Choosing N-representability conditions beyond P, Q and G: 9 electrons in 7 orbitals of the radical [CH]=C(F)S

The radical C₂H₂FS (SMILES [CH]=C(F)S, with its heavy atoms numbered from the left). Bond lengths in Å: C2–S 1.85; S–H6 1.33. We keep 9 electrons in 7 localized ROHF/6-31G orbitals of the doublet, and freeze the other 30. Filled in the mean field: 1 = σ(C2–S), 2 = σ(S–H6), 3 = sp(S), 4 = p(S). Half filled: 5 = sp(C1). Empty: 6 = σ*(C2–S), 7 = σ*(S–H6).

H = Σ h_pq E_pq + ½ Σ (pq|rs)(E_pq E_rs − δ_qr E_ps), where E_pq = a_p†a_q + b_p†b_q, and a and b annihilate up and down electrons. Our bounds are for this finite model, defined by these rounded integrals, with h_pq = h_qp, (pq|rs) = (qp|rs) = (rs|pq) and all others zero. Repulsion integrals under 15 were replaced by their mean field. All energies are in millihartree.
h11 = −3709, h22 = −3671, h33 = −3689, h44 = −3372, h55 = −2069, h66 = −2946, h77 = −2896, h12 = −152, h13 = −202, h14 = 3, h15 = −200, h16 = 266, h17 = −31, h23 = −234, h24 = 5, h25 = −1, h26 = 53, h27 = −370, h35 = −6, h36 = 108, h37 = −69, h45 = −72, h56 = 267, h57 = −6, h67 = −63
(11|11) = 586, (11|22) = 348, (11|33) = 359, (11|44) = 376, (11|55) = 271, (11|66) = 517, (11|77) = 335, (22|22) = 606, (22|33) = 369, (22|44) = 391, (22|55) = 172, (22|66) = 341, (22|77) = 542, (33|33) = 576, (33|44) = 454, (33|55) = 181, (33|66) = 372, (33|77) = 382, (44|44) = 463, (44|55) = 191, (44|66) = 366, (44|77) = 376, (55|55) = 566, (55|66) = 266, (55|77) = 173, (66|66) = 498, (66|77) = 329, (77|77) = 531
(12|12) = 15, (13|13) = 24, (14|14) = 23, (15|15) = 17, (16|16) = 133, (23|23) = 23, (24|24) = 28, (26|26) = 15, (27|27) = 140, (34|34) = 81, (36|36) = 44, (37|37) = 46, (46|46) = 18, (47|47) = 19, (56|56) = 18
(11|12) = 25, (11|13) = 32, (11|15) = 32, (11|16) = 66, (11|26) = −26, (11|27) = 58, (11|36) = −60, (11|56) = −28, (22|12) = 15, (22|15) = 37, (22|16) = −58, (22|17) = 25, (22|23) = 35, (22|25) = −15, (22|27) = −46, (22|37) = 63, (22|45) = 16, (22|56) = −35, (33|15) = 37, (33|16) = −86, (33|17) = −17, (33|27) = 93, (33|36) = 17, (33|37) = −26, (33|45) = 21, (33|56) = −43, (33|67) = 24, (44|13) = 18, (44|15) = 36, (44|16) = −65, (44|23) = 21, (44|27) = 73, (44|45) = 20, (44|56) = −36, (55|15) = −52, (55|16) = 39, (55|25) = 15, (55|27) = 16, (55|36) = −20, (55|45) = −22, (55|56) = 57, (66|13) = 15, (66|15) = 25, (66|16) = 64, (66|26) = −17, (66|27) = 58, (66|36) = −39, (66|56) = −25, (77|15) = 34, (77|16) = −57, (77|17) = 17, (77|23) = 16, (77|27) = −61, (77|37) = 43, (77|45) = 15, (77|56) = −33
(13|36) = −29, (13|37) = −15, (14|34) = 19, (14|46) = −17, (15|16) = −17, (16|27) = −24, (16|56) = 16, (23|27) = 16, (23|37) = 28, (24|34) = 25, (24|47) = 20, (27|37) = −16, (34|46) = −15, (34|47) = 16, (36|37) = 18

How cheaply can we bound the energy E of the lowest doublet to within 0.7? The variational 2-RDM (two-electron reduced density matrix) lower bound, or bootstrap, is a semidefinite program. Its unknowns are the one- and two-body moments (expectation values), and it minimizes ⟨H⟩ under conditions that the true state meets. The moments that it finds, the minimizer, need not be those of any state. They can be taken real, and averaged over spin rotations. For an open shell, averaging over rotations makes the program smaller but the bound weaker. We start with the sum rules ⟨N⟩ = 9, ⟨E_pq N⟩ = 9⟨E_pq⟩ and ⟨S²⟩ = ¾, and with ⟨O†O⟩ ≥ 0 for every O that removes two electrons (the P condition), adds two (Q) or moves one (G). At each step we try further conditions, going on to larger ones, up to a limit, if none gains much. We shortlist them by their results, and from that list keep the cheapest that meets the target, or else the cheapest that gains at least half as much as the best.

For orbital 1, say, α1 = a1†a1, β1 = b1†b1, α1′ = 1 − α1, n1 = E11, m1 = 2 − n1, q1 = n1 − 1, S1 is its spin, and z1, s1 and d1 project on zero, single and double occupation. A configuration lists the number of electrons in each orbital. The upper bound comes from a truncated configuration-interaction (CI) trial state, here CISD (up to two electrons moved from 2222100), at −18341.08. Its main configurations, with their weights rounded down, are 2222100 97.3%, 2022102 1.0%, 0222120 0.95%, 2112102 0.14%, 2202102 0.08%, 2202120 0.07%. We build several such states with the help of full CI, which is affordable here, and pick one with a small error. Full CI also guides the search, by showing how much is left to gain. Numbers are computed in floating point unless they are called proved. Proved bounds are rounded outwards. Unproved energies and gains can be off by 1 in their last digit, as we round them so that they add up. Working uses the printed numbers, an expectation value given without working uses the unrounded moments, and a 0 may be a small number rounded.

Step 1. P, Q and G give −18343.74, which leaves a gap of 2.66. We show a few of the moments, rounded, in units of 10⁻⁴. We mostly pick ones that differ a lot from the trial state's, or that a test below depends on.
moment | meaning | trial state | minimizer
d6 | σ*(C2–S) doubly occupied | 115 | 136
d7 | σ*(S–H6) doubly occupied | 127 | 143
S2·S5 | spin correlation of σ(S–H6) and sp(C1) | 0 | 33
S5·S6 | spin correlation of sp(C1) and σ*(C2–S) | 0 | −80
S5·S7 | spin correlation of sp(C1) and σ*(S–H6) | 0 | 54
E65 | an electron from sp(C1) to σ*(C2–S) | 41 | 43
E61² | a pair from σ(C2–S) to σ*(C2–S) | −1929 | −2032
Against the trial state, the minimizer changes the terms of H that move no electrons by +7.08. Among the others, it saves most on moving an electron from sp(C1) to σ*(C2–S) (−1.77), then a pair from σ(C2–S) to σ*(C2–S) (−1.37), then a pair from σ(S–H6) to σ*(S–H6) (−1.21).

Erdahl's T1 condition is ⟨O†O + OO†⟩ ≥ 0 for any sum O of products of three annihilators. The three-body terms cancel. T2 is like T1, but for products of a creator followed by two annihilators. The negative eigenvalues of the whole T1 matrix, over spin orbitals, add up to −833 in those units, with most weight on products of the orbitals 156 (22%), 257 (18%), 127 (6%) and 126 (5%). Those of T2 add up to −3905, led by 6†56 (7%), 7†57 (5%), 7†16 (4%) and 5†16 (4%).

To find the numbered tests, we scan thousands of simple inequalities at the minimizer, and pick a few that it breaks, favouring short ones with a large estimated gain. For contrast, we sometimes add one that it meets.

(1) Let T = S2 + S7, the spin of σ(S–H6) and σ*(S–H6), and R = S − T. They must couple to spin ½, so T·S = ½(S² + T² − R²) is 0 if T² = 0, and otherwise has these ranges: T² = ¾, −¼ to ¾; T² = 2, −½ to 1. So T² − T·S ≥ 0.
⟨T·R⟩ = ⟨S1·S2 + S2·S3 + S2·S4 + S2·S5 + S2·S6 + S1·S7 + S3·S7 + S4·S7 + S5·S7 + S6·S7⟩ = −1 + (−12) + 0 + 33 + 1 + 0 + (−1) + 0 + 54 + (−3) = 71
With T·S = T² + T·R, ⟨T² − T·S⟩ = ⟨−T·R⟩ = −71, which is impossible. The trial state gives 17.9. Mixing in 71/88.9 ≈ 80% of the trial state would repair it, so alone it can close at most that much of the gap.

(2) The spin of σ*(C2–S) can't pair fully with sp(C1) and σ*(S–H6) at once. They have spin j ≤ 1, and its product with a spin ½ is at least −(j + 1)/2. So S6·(S5 + S7) ≥ −s6.
⟨s6 + S5·S6 + S6·S7⟩ = 8 + (−80) + (−3) = −75, which is impossible. The trial state gives 12.3.

(3) An odd number of electrons in sp(C1) leaves a net spin. With Y = q5 and T = S5 − 2 S7, Y + 2Tz is odd, so its square is at least 1, and averaging over rotations gives 3Y² + 4T² ≥ 3.
⟨Y²⟩ = ⟨1 − s5⟩ = 10000 − 9939 = 61
⟨T²⟩ = ⟨¾ s5 + 3 s7 − 4 S5·S7⟩ = ¾(9939) + 3(11) − 4(54) ≈ 7271
⟨3Y² + 4T² − 3⟩ = 3(61) + 4(7271) − 30000 = −733, which is impossible. The trial state gives 159. So alone it can close at most 733/892 ≈ 82% of the gap.

T2′ extends T2 by letting each of its two squares add its own single annihilators, on any of the same orbitals, to O. Braces limit O to some orbitals. Three sets in braces give the orbitals for each of O's three factors. We can ask that a few orbitals have a positive reduced density matrix, with only the electron numbers and spins that the other orbitals can complete. Its higher moments are new unknowns, shared with any other condition on those orbitals.
A condition's cost is its number of Lagrange multipliers: one for an equation or inequality, and r(r + 1)/2 for each spin block with r rows, which makes 3724 for P, Q and G. Its least eigenvalue is that of its matrix at the current minimizer, in the moments' units, with a row for each distinct product of operators. Its gain is the rise in the bound when we add it and solve again. A density matrix has a row for each allowed state. Higher moments are chosen to make the least eigenvalue as large as possible, even where kept conditions share them.
To search for good orbitals for a type of condition, we estimate the gains of many choices, solve with up to three of the most promising, and list the best. Other candidates may just take the orbitals of a numbered test. In all we solve with 15 conditions, and list 10.
condition | cost | least eigenvalue | gain
(3) alone | 1 | – | 0.06
(2) alone | 1 | – | 0.11
(1) alone | 1 | – | 0.10
T2 on {5,6} | 39 | −51 | 0.21
(3) for every choice of orbitals | 42 | – | 0.08
density matrix of {5,6,7} | 104 | −6.9 | 0.46
(2) for every choice of orbitals | 105 | – | 0.13
T1 on {5}{2,7}{1,2,3,5} | 106 | −71 | 0.19
T2′ on {5,6}†{7}{2,5} | 146 | −49 | 0.13
density matrices of {1,5,7}, {2,5,7} and {5,6,7} | 312 | −7.3 | 0.62
We keep the density matrix of {5,6,7}, and the gap falls to 2.20.

Step 2.
moment | meaning | trial state | minimizer
m1n7 | holes in σ(C2–S) times electrons in σ*(S–H6) | 8 | 140
n6n7 | electrons in σ*(C2–S) times electrons in σ*(S–H6) | 11 | 188
S4·S5 | spin correlation of p(S) and sp(C1) | 0 | −7
E61² | a pair from σ(C2–S) to σ*(C2–S) | −1929 | −2011
E52n5 | an electron from σ(S–H6) to sp(C1), times electrons in sp(C1) | −17 | −69

The negative eigenvalues of T1 add up to −613, led by 257 (16%), 156 (14%), 127 (8%) and 126 (8%). Those of T2 add up to −3448, led by 7†16 (5%), 1†15 (4%), 6†27 (4%) and 5†27 (3%).

(4) The spin of sp(C1) can couple to p(S) only while that holds one electron, and S4·S5 is −¾ in a singlet and ¼ in a triplet. So S4·S5 ≥ −¾ s4.
⟨¾ s4 + S4·S5⟩ = ¾(0) + (−7) = −7, which is impossible. The trial state gives 0.

(5) This tests the amplitude for moving an electron from σ(S–H6) to sp(C1) with the T2 operators u = b2†a2b5, v = b2†a5b5 and w = b1†a5b5, writing (u,v) for ⟨u†v + vu†⟩.
(u,u) = ⟨α2β2′β5 + α2′β2β5′⟩ = ⟨½ m2 − z2 − ⅔ S2·S5⟩ = ½(252) − 114 − ⅔(20) ≈ −1.3, which is already impossible
(v,v) = ⟨β2′α5β5 + β2α5′β5′⟩ = ⟨½ − ½ q5 − ½ s5 + ½ m2q5⟩ = 5000 − ½(13) − ½(9963) + ½(−3) = 10.5
(w,w) = ⟨β1′α5β5 + β1α5′β5′⟩ = ⟨½ − ½ q5 − ½ s5 + ½ m1q5⟩ = 5000 − ½(13) − ½(9963) + ½(7) = 15.5
(u,v) = ⟨−a5†a2 + a5†a2β2′ + a5†a2β5⟩ = ⟨−½ E52 + ½ E52n5 + ½ E52m2⟩ = −½(−41) + ½(−69) + ½(−6) = −17
(u,w) = ⟨−a5†b2†b1a2⟩ = ⟨⅙ E51m2 − ⅓ E52E21⟩ = ⅙(78) − ⅓(22) ≈ 5.7
(v,w) = ⟨b2†b1 − b2†b1α5 − b2†b1β5⟩ = ⟨−½ E21q5⟩ = −½(−18) = 9
For O = 3u + 2v − w, (O,O) = 9(−1.3) + 4(10.5) + 15.5 + 12(−17) − 6(5.7) − 4(9) ≈ −228, which is impossible. The trial state gives 119.

We solve with 20 conditions, and list 11.
condition | cost | least eigenvalue | gain
(4) alone | 1 | – | 0.01
(5) with any coefficients | 6 | −16 | 0.03
density matrix of {4,5} | 15 | −1.1 | 0.01
T2 on {1,2}†{5}{2,5} | 24 | −31 | 0.04
density matrix of {1,5,6} | 104 | −0.87 | 0.20
T2′ on {6,7}†{1,2}{6,7} | 336 | −18 | 0.16
T2 on {1,2,5} | 423 | −37 | 0.12
T1 on {6,7}{1,2,7}{1,2,3,6} | 480 | −18 | 0.19
density matrix of {1,2,6,7} | 847 | −1.0 | 0.69
T1 on {1,2,3,6,7} | 875 | −20 | 0.38
T2′ on {2,3,6,7}†{1,2}{6,7} | 1039 | −19 | 0.18
We keep the density matrix of {1,2,6,7}, and the gap falls to 1.51.

Step 3.
moment | meaning | trial state | minimizer
n6n7 | electrons in σ*(C2–S) times electrons in σ*(S–H6) | 11 | 60
S2·S5 | spin correlation of σ(S–H6) and sp(C1) | 0 | 21
E61² | a pair from σ(C2–S) to σ*(C2–S) | −1929 | −2010
E72² | a pair from σ(S–H6) to σ*(S–H6) | −1991 | −2063
E52n5 | an electron from σ(S–H6) to sp(C1), times electrons in sp(C1) | −17 | −88

The negative eigenvalues of T1 add up to −240, led by 257 (29%), 156 (19%), 166 (5%) and 357 (4%). Those of T2 add up to −1474, led by 2†25 (6%), 5†27 (5%), 1†15 (5%) and 5†16 (4%).

(6) This tests the amplitude for moving an electron from σ(S–H6) to sp(C1) with the T2 operators u = b2†a2b5 and v = b2†a5b5.
(u,u) = ⟨α2β2′β5 + α2′β2β5′⟩ = ⟨½ m2 − z2 − ⅔ S2·S5⟩ = ½(248) − 110 − ⅔(21) = 0
(v,v) = ⟨β2′α5β5 + β2α5′β5′⟩ = ⟨½ − ½ q5 − ½ s5 + ½ m2q5⟩ = 5000 − ½(8) − ½(9968) + ½(7) = 15.5
(u,v) = ⟨−a5†a2 + a5†a2β2′ + a5†a2β5⟩ = ⟨−½ E52 + ½ E52n5 + ½ E52m2⟩ = −½(−60) + ½(−88) + ½(−6) = −17
For O = u + v, (O,O) = 0 + 15.5 + 2(−17) = −18.5, which is impossible. The trial state gives 14.3.

(7) This tests the amplitude for moving an electron from σ(S–H6) to sp(C1) with the T2′ operators u = a2E25, v = E25a5, w = m2a5 and x = q5a2.
(u,u) = ⟨m2 − z2 − 2 S2·S5⟩ = 96
(v,v) = ⟨½ − ½ q5 − ½ s5 + ½ m2q5⟩ = 16
(w,w) = ⟨m2 + 2 z2⟩ = 469
(x,x) = ⟨1 − s5⟩ = 32
(u,v) = ⟨−½ E52 + ½ E52n5 + E52m2⟩ = −19
(u,w) = ⟨½ m2 + z2⟩ = 234
(u,x) = ⟨−E52 + E52n5 + ½ E52m2⟩ = −30
(v,w) = ⟨½ E52 − ½ E52n5 + ½ E52m2⟩ = 11
(v,x) = ⟨−E52²⟩ = 4
(w,x) = ⟨−½ E52 + ½ E52n5 − ½ E52m2⟩ = −11
For O = 3u + 2v − 2w + x, (O,O) = 9(96) + 4(16) + 4(469) + 32 + 12(−19) − 12(234) + 6(−30) − 8(11) + 4(4) − 4(−11) = −408, which is impossible. The trial state gives 262.

We solve with 15 conditions, and list 9.
condition | cost | least eigenvalue | gain
(7) with any coefficients | 10 | −33 | 0.04
density matrix of {2,5} | 15 | −11 | 0.05
(6) for every choice of orbitals | 42 | – | 0.02
density matrices of {1,2,5}, {2,3,5}, {2,4,5} and {2,5,6} | 416 | −4.0 | 0.14
T2 on {1,2,5} | 423 | −34 | 0.06
density matrix of {1,2,5,6} | 847 | −1.1 | 0.32
T1 on {1,2,3,6,7} | 875 | −3.6 | 0.04
T1 on {5,7}{1,3,4,5}{2,5,6,7} | 1143 | −38 | 0.15
T2′ on {1,2,3,4,5,6,7}†{5}{1,2,5} | 1330 | −40 | 0.09
The last addition has cut the gain of T1 on {1,2,3,6,7} from 0.38 to 0.04. We keep the density matrix of {1,2,5,6}, and the gap falls to 1.19.

Step 4.
moment | meaning | trial state | minimizer
z4 | p(S) empty | 4 | 6
n6n7 | electrons in σ*(C2–S) times electrons in σ*(S–H6) | 11 | 49
S3·S5 | spin correlation of sp(S) and sp(C1) | 0 | 12
S4·S5 | spin correlation of p(S) and sp(C1) | 0 | −6
E61² | a pair from σ(C2–S) to σ*(C2–S) | −1929 | −1995
Against the trial state, the minimizer changes the terms of H that move no electrons by +3.75. Among the others, it saves most on moving a pair from σ(C2–S) to σ*(C2–S) (−0.88), then a pair from σ(S–H6) to σ*(S–H6) (−0.82), then an electron from sp(C1) to σ*(C2–S) (−0.35).

The negative eigenvalues of T1 add up to −127, led by 257 (18%), 156 (13%), 167 (7%) and 127 (6%). Those of T2 add up to −893, led by 5†27 (4%), 3†35 (3%), 7†57 (3%) and 1†15 (3%).

(8) Let T = S1 + S4 + S5, the spin of σ(C2–S), p(S) and sp(C1), and X = s5 − s1 − s4. If just 5 is singly occupied, X = 1 and a spin is left over, so T² ≥ ¾. Otherwise X ≤ 0. So T² ≥ ¾X.
⟨T² − ¾X⟩ = ⟨(3/2) s1 + (3/2) s4 + 2 S1·S4 + 2 S1·S5 + 2 S4·S5⟩ = (3/2)(21) + (3/2)(0) + 2(0) + 2(−3) + 2(−6) = 13.5, so it holds. The trial state gives 24.

(9) The spin of p(S) can't pair fully with sp(C1) and σ*(C2–S) at once. They have spin j ≤ 1. So S4·(S5 + S6) ≥ −s4.
⟨s4 + S4·S5 + S4·S6⟩ = 0 + (−6) + 0 = −6, which is impossible. The trial state gives 0.

(10) The spin of sp(C1) can couple to sp(S) only while that holds one electron. So S3·S5 ≤ ¼ s3.
⟨¼ s3 − S3·S5⟩ = ¼(27) − 12 = −5.25, which is impossible. The trial state gives 5.3. So alone it can close at most 5.25/10.55 ≈ 50% of the gap.

Doublet or quartet limits O to that spin.
We solve with 24 conditions, and list 12. From a long list like this one we also drop some at random, but never the best of all.
condition | cost | least eigenvalue | gain
(10) alone | 1 | – | 0.01
(9) alone | 1 | – | 0.02
density matrix of {4,5,6} | 104 | −0.26 | 0.03
T2′ on {1,4,7}†{4}{5} | 111 | −4.4 | 0.02
density matrices of {1,4,5}, {3,4,5}, {4,5,6} and {4,5,7} | 416 | −0.82 | 0.04
density matrix of {1,4,5,6} | 847 | −0.12 | 0.07
T1 on {5,7}{1,3,4,5}{2,5,6,7} | 1143 | −11 | 0.01
T1 on {5,6,7}{1,2,3,5}{3,5,6,7} | 1312 | −11 | 0.02
quartet T2 on {1,3,6,7}†{1,3,5,6,7}{2,3,5,6,7} | 1830 | −8.4 | 0.12
T1 on {1,2,3,5,6,7} | 2695 | −15 | 0.15
all of T1 | 6958 | −16 | 0.28
quartet T2 on {1,3,4,5,6,7}†{1,3,4,5,6,7}{2,3,4,5,6,7} | 8001 | −9.9 | 0.22
We keep T1 on {1,2,3,5,6,7}, and the gap falls to 1.04.

Step 5.
moment | meaning | trial state | minimizer
z4 | p(S) empty | 4 | 7
n6n7 | electrons in σ*(C2–S) times electrons in σ*(S–H6) | 11 | 43
S3·S5 | spin correlation of sp(S) and sp(C1) | 0 | 9
S4·S5 | spin correlation of p(S) and sp(C1) | 0 | −7
E61² | a pair from σ(C2–S) to σ*(C2–S) | −1929 | −1991

The negative eigenvalues of T1 add up to −26, led by 257 (17%), 477 (13%), 166 (11%) and 556 (9%). Those of T2 add up to −459, led by 4†45 (6%), 2†47 (3%), 3†35 (3%) and 4†27 (2%).

(11) This tests the amplitude for moving an electron from σ(C2–S) to σ(S–H6) with the T2′ operators u = a4E41, v = a4E42, w = m4a1 and x = m4a2.
(u,u) = ⟨m4 − z4 − 2 S1·S4⟩ = 14 − 7 − 2(0) = 7
(v,v) = ⟨m4 − z4 − 2 S2·S4⟩ = 14 − 7 − 2(0) = 7
(w,w) = ⟨m4 + 2 z4⟩ = 14 + 2(7) = 28
(x,x) = ⟨m4 + 2 z4⟩ = 14 + 2(7) = 28
(u,v) = ⟨−½ E21m4 + E24E41⟩ = −½(0) + 2 = 2
(u,w) = ⟨½ m4 + z4⟩ = ½(14) + 7 = 14
(u,x) = 0
(v,w) = 0
(v,x) = ⟨½ m4 + z4⟩ = ½(14) + 7 = 14
(w,x) = 0
For O = 2u − 2v − w + x, (O,O) = 4(7) + 4(7) + 28 + 28 − 8(2) − 4(14) + 4(0) + 4(0) − 4(14) − 2(0) = −16, which is impossible. The trial state gives 0.3.

(12) While p(S) holds one electron, the other orbitals have spin 0 or 1, to make ½ in all. Then S4·S = ½(S² + S4² − (S − S4)²) is ¾ or −¼. So S4·S ≥ −¼ s4.
⟨S4·S⟩ = ⟨¾ s4 + S1·S4 + S2·S4 + S3·S4 + S4·S5 + S4·S6 + S4·S7⟩ = ¾(0) + 0 + 0 + 0 + (−7) + 0 + 0 = −7
⟨¼ s4 + S4·S⟩ = ¼(0) + (−7) = −7, which is impossible. The trial state gives 0.

We solve with 12 conditions, and list 10.
condition | cost | least eigenvalue | gain
(12) alone | 1 | – | 0.01
(12) for every choice of orbitals | 7 | – | 0.01
density matrix of {1,2,4} | 104 | −0.17 | 0.01
quartet T1 | 630 | 1.0 | 0.00
density matrix of {1,4,5,6} | 847 | −0.13 | 0.08
T1 on {5,7}{1,2,3,5,6}{1,3,4,5,6} | 2278 | −3.1 | 0.01
all of T1 | 6958 | −3.7 | 0.13
T2′ on {2,3,4,5,7}†{2,4,5,6,7}{2,3,4,5,6,7} | 20428 | −8.8 | 0.12
T2′ on {1,2,3,5,6,7} | 30201 | −9.2 | 0.40
T2′ on {1,2,3,4,5,6,7}†{2,5,6,7}{1,2,3,4,5,7} | 49329 | −11 | 0.33
We keep T2′ on {1,2,3,5,6,7}, and the gap falls to 0.64.

These five additions cost 34694, and meet the target. Leaving out each addition in turn would lose 0.00, 0.01, 0.01, 0.01 and 0.40. So T1 on {1,2,3,5,6,7}, the costliest that the target can spare, could now be dropped, which would save 2695 and leave a gap of 0.65. For comparison, P, Q and G would leave 1.15 with all of T1 at a cost of 6958, or 0.50 with all of T2′ at a cost of 74781.

For the member of the multiplet with Sz = S, which S₊ annihilates, instead of the average over rotations, P, Q and G alone would cost 10675 and leave an energy gap of 1.49.

For the conditions that we kept, the Lagrange multipliers write H as a constant plus terms with nonnegative expectation values (a sum-of-squares certificate, too long to print). Rounding them and the trial state, checking in exact arithmetic and rounding the result outwards proves −18341.73 ≤ E ≤ −18341.08.
Evaluating the certificate in the trial state shows where the remaining gap is, rounded so as to add up: 0.12 in P, 0.06 in Q, 0.08 in G, 0.02 in the density matrix of {1,2,6,7}, 0.02 in the density matrix of {1,2,5,6}, 0.04 in T1 on {1,2,3,5,6,7} and 0.30 in T2′ on {1,2,3,5,6,7}. The other condition has under 0.01. Full CI gives −18341.54, so 0.46 of the gap is the trial state's own error.